Effective mass along ∇x from the ground state's density, in a body-centred cubic lattice with space group Ia3̄

In the infinite continuum, H = −∇² + (∇²√ρ)/√ρ has ground state √ρ, where

ρ = 1 + 0.4 C₁
C₁ = cos 3x sin y sin 2z + cyclic

For small k along ∇x the lowest band is φ|k|². Bound φ = m/m*, which is also a mean-field condensate's superfluid fraction at this density. “+ cyclic” adds the two images, under x → y → z → x, of all the terms before it in its sum.

Bounds and percentage ranges are rounded outwards (lower limits down, upper ones up). Percentages come from the printed numbers.

For periodic u, the state √ρ exp(iκ(x + u)) has energy κ²J, where J = ⟨ρ|∇(x + u)|²⟩ is a mean over the cell. The best u is exact to order κ², so φ = min J. Subdividing the cell proves 0.09 ≤ ρ ≤ 1.5, so φ ≥ 0.09. By Cauchy–Schwarz, any conserved current also gives a lower bound. A uniform one gives φ ≥ 1/⟨1/ρ⟩ ≥ 0.90, and straight streamlines (Leggett) the mean of each line's harmonic mean, φ ≥ 0.91. At fixed x, ρ averages to 1, so no u(x) improves on φ ≤ 1.

Any u has a residual r = ∇·ρ∇(x + u), and correcting it would lower J by exactly ⟨r (−∇·ρ∇)⁻¹ r⟩. Replacing ρ there by its extremes puts the minimum between J − R/0.09 and J − R/1.5, where R = ⟨r (−∇²)⁻¹ r⟩. These 36 waves are needed, with −∇²f = tf:

wave | t | mean square
f₁ = sin 3x sin y sin 2z | 14 | 1/8
f₂ = cos 2x cos 3y sin z | 14 | 1/8
f₃ = cos x sin 2y cos 3z | 14 | 1/8
f₄ = sin 2x | 4 | 1/2
f₅ = cos 2x cos y sin z | 6 | 1/8
f₆ = cos x sin 2y cos z | 6 | 1/8
f₇ = sin x sin y sin 2z | 6 | 1/8
f₈ = sin 4x | 16 | 1/2
f₉ = cos 4x cos y sin z | 18 | 1/8
f₁₀ = cos x sin 4y cos z | 18 | 1/8
f₁₁ = sin x sin y sin 4z | 18 | 1/8
f₁₂ = sin 4x cos 2z | 20 | 1/4
f₁₃ = sin 2x cos 4y | 20 | 1/4
f₁₄ = cos 4x cos 3y sin z | 26 | 1/8
f₁₅ = sin 3x sin y sin 4z | 26 | 1/8
f₁₆ = cos x sin 4y cos 3z | 26 | 1/8
f₁₇ = cos 5x sin 2y cos z | 30 | 1/8
f₁₈ = cos 2x cos y sin 5z | 30 | 1/8
f₁₉ = sin x sin 5y sin 2z | 30 | 1/8
f₂₀ = sin 6x | 36 | 1/2
f₂₁ = cos 5x sin 2y cos 3z | 38 | 1/8
f₂₂ = sin 3x sin 5y sin 2z | 38 | 1/8
f₂₃ = cos 2x cos 3y sin 5z | 38 | 1/8
f₂₄ = sin 6x cos 2y | 40 | 1/4
f₂₅ = sin 2x cos 6z | 40 | 1/4
f₂₆ = cos 5x sin 4y cos z | 42 | 1/8
f₂₇ = cos 4x cos y sin 5z | 42 | 1/8
f₂₈ = sin x sin 5y sin 4z | 42 | 1/8
f₂₉ = cos 5x sin 4y cos 3z | 50 | 1/8
f₃₀ = cos 4x cos 3y sin 5z | 50 | 1/8
f₃₁ = sin 3x sin 5y sin 4z | 50 | 1/8
f₃₂ = sin 6x cos 4z | 52 | 1/4
f₃₃ = sin 4x cos 6y | 52 | 1/4
f₃₄ = sin 6x cos 2y cos 4z | 56 | 1/8
f₃₅ = sin 4x cos 6y cos 2z | 56 | 1/8
f₃₆ = sin 2x cos 4y cos 6z | 56 | 1/8

∇x·∇C₁ = −3 f₁ + 2 f₂ + f₃. So u = 0 has r = −1.2 f₁ + 0.8 f₂ + 0.4 f₃ and R = 1.2²×(1/8)/14 + 0.8²×(1/8)/14 + 0.4²×(1/8)/14 ≈ 0.02000, giving 0.777 ≤ φ ≤ 0.987, which gains nothing from below. Next vary u in f₁, f₂ and f₃.

−∇·(C₁∇f₁) = (7/8) f₂ + (7/8) f₃ − (3/8) f₅ − (3/8) f₆ + (9/8) f₉ + (9/8) f₁₀ − (13/8) f₁₄ − (13/8) f₁₆ + (15/8) f₁₇ + (15/8) f₁₈ + (9/4) f₂₀ − (19/8) f₂₁ − (19/8) f₂₃ − (5/2) f₂₄ − (21/8) f₂₆ − (21/8) f₂₇ + (25/8) f₂₉ + (25/8) f₃₀ − (13/4) f₃₂ + (7/2) f₃₄
−∇·(C₁∇f₂) = (7/8) f₁ + (7/8) f₃ − (3/8) f₆ − (3/8) f₇ + f₈ + (9/8) f₁₀ + (9/8) f₁₁ − (5/4) f₁₂ − (13/8) f₁₅ − (13/8) f₁₆ − (15/8) f₁₇ + (15/8) f₁₉ + (19/8) f₂₁ − (19/8) f₂₂ + (21/8) f₂₆ − (21/8) f₂₈ − (25/8) f₂₉ + (25/8) f₃₁ + (13/4) f₃₃ − (7/2) f₃₅
−∇·(C₁∇f₃) = (7/8) f₁ + (7/8) f₂ + (1/4) f₄ − (3/8) f₅ + (3/8) f₇ − (9/8) f₉ − (9/8) f₁₁ − (5/4) f₁₃ + (13/8) f₁₄ − (13/8) f₁₅ + (15/8) f₁₈ − (15/8) f₁₉ − (19/8) f₂₂ − (19/8) f₂₃ + (5/2) f₂₅ + (21/8) f₂₇ + (21/8) f₂₈ − (25/8) f₃₀ + (25/8) f₃₁ − (7/2) f₃₆

With coefficients c₁, c₂ and c₃, J = 1 + 0.3 c₁ − 0.2 c₂ − 0.1 c₃ + 1.75 c₁² + 0.0875 c₁c₂ + 0.0875 c₁c₃ + 1.75 c₂² + 0.0875 c₂c₃ + 1.75 c₃². Near its minimum, u = −0.088 f₁ + 0.059 f₂ + 0.029 f₃ has J ≈ 0.97949 and
r = 0.0012 f₁ − 0.00535 f₂ + 0.00415 f₃ − 0.0029 f₄ − 0.00885 f₅ − 0.00435 f₆ + 0.0045 f₇ − 0.0236 f₈ + 0.05265 f₉ + 0.01305 f₁₀ − 0.0135 f₁₁ + 0.0295 f₁₂ + 0.0145 f₁₃ − 0.07605 f₁₄ + 0.0572 f₁₅ − 0.01885 f₁₆ + 0.11025 f₁₇ + 0.04425 f₁₈ − 0.0225 f₁₉ + 0.0792 f₂₀ − 0.13965 f₂₁ + 0.0836 f₂₂ − 0.05605 f₂₃ − 0.088 f₂₄ − 0.029 f₂₅ − 0.15435 f₂₆ − 0.12285 f₂₇ + 0.0315 f₂₈ + 0.18375 f₂₉ + 0.14625 f₃₀ − 0.11 f₃₁ − 0.1144 f₃₂ − 0.0767 f₃₃ + 0.1232 f₃₄ + 0.0826 f₃₅ + 0.0406 f₃₆.
Then R ≈ 0.000832 (its largest parts being 10% from f₂₀, 10% from f₂₉ and 8.5% from f₂₆), so 0.9702 ≤ φ ≤ 0.9790. The best u has the symmetry of ∇x·∇ρ, and all such waves up to a cutoff give:

symmetrized waves in u | J ≤ | φ ≥ | φ ≤ | width/(1 − φ) | time
16 with t ≤ 14 | 0.9795 | 0.9702 | 0.9790 | 41% | 1 ms
39 with t ≤ 26 | 0.9794 | 0.9707 | 0.9789 | 38% | 1 ms
94 with t ≤ 50 | 0.9787 | 0.9757 | 0.9785 | 13% | 3 ms
214 with t ≤ 86 | 0.97837 | 0.97784 | 0.97834 | 2.3% | 6 ms
381 with t ≤ 128 | 0.97831 | 0.97817 | 0.97831 | 0.65% | 11 ms

So 1.02217 ≤ m*/m ≤ 1.02232. The table's percentages take 1 − φ as 0.02169. Second order in ρ − 1 gives 1 − 0.02000, which is provably too high, by 7.7% to 8.4% of 1 − φ.

Changing the modulation gives:

ρ | second order | certified φ
1 + 0.2 C₁ | 0.9950 | [0.9948, 0.9949]
1 − 0.2 C₁ | 0.9950 | [0.9950, 0.9951]